A sum of squares for a Kitaev–Γ model on an infinite chain

Each site has a spin ½ with Pauli matrices X, Y, Z, and a string is a product of these. H is the sum of h over all shifts of the site numbers. Enclose the ground-state energy per site, e₀, for
  h = 4X₁X₂ − Y₁Z₂ − Z₁Y₂

Giving each term its own lowest eigenvalue, e₀ ≥ −6. The aim is to write the energy as a constant plus squares A†A, whose means cannot be negative. H is unchanged by shifts. Average the ground state over them, and write ≃ between operators that then have equal means. In A†A, two strings with real coefficients leave a cross term only if they commute, and a relative factor i reverses that. Take
  A₁ = Y₁ − Z₂ − iZ₁X₂ − iX₁Y₂
    A₁†A₁ = 4 − 4Y₁Z₂ + 4X₁X₂ − 4Z₁Y₂
Let W = A₁†A₁, and compare it with the energy term by term:
operator | coefficient in W | in 4h
X₁X₂ | 4 | 16
Y₁Z₂ | −4 | −4
Z₁Y₂ | −4 | −4
1 | 4 | 0
So 4h ≃ W − 4 + 12X₁X₂. As ⟨W⟩ ≥ 0 and no string's mean exceeds 1 in size, e₀ ≥ (−4 − 12)/4 = −4.

For an upper bound, take the uniform mixture with X₁X₂ = X₂X₃ = −1, repeated every two sites. Only products of the fixed strings have nonzero means, so ⟨Y₁Z₂⟩ = ⟨Z₁Y₂⟩ = ⟨Y₂Z₃⟩ = ⟨Z₂Y₃⟩ = 0. The terms of h and of its shift by 1 give e₀ ≤ [4·(−1) + 4·(−1)]/2 = −4. The bounds meet, so e₀ = −4.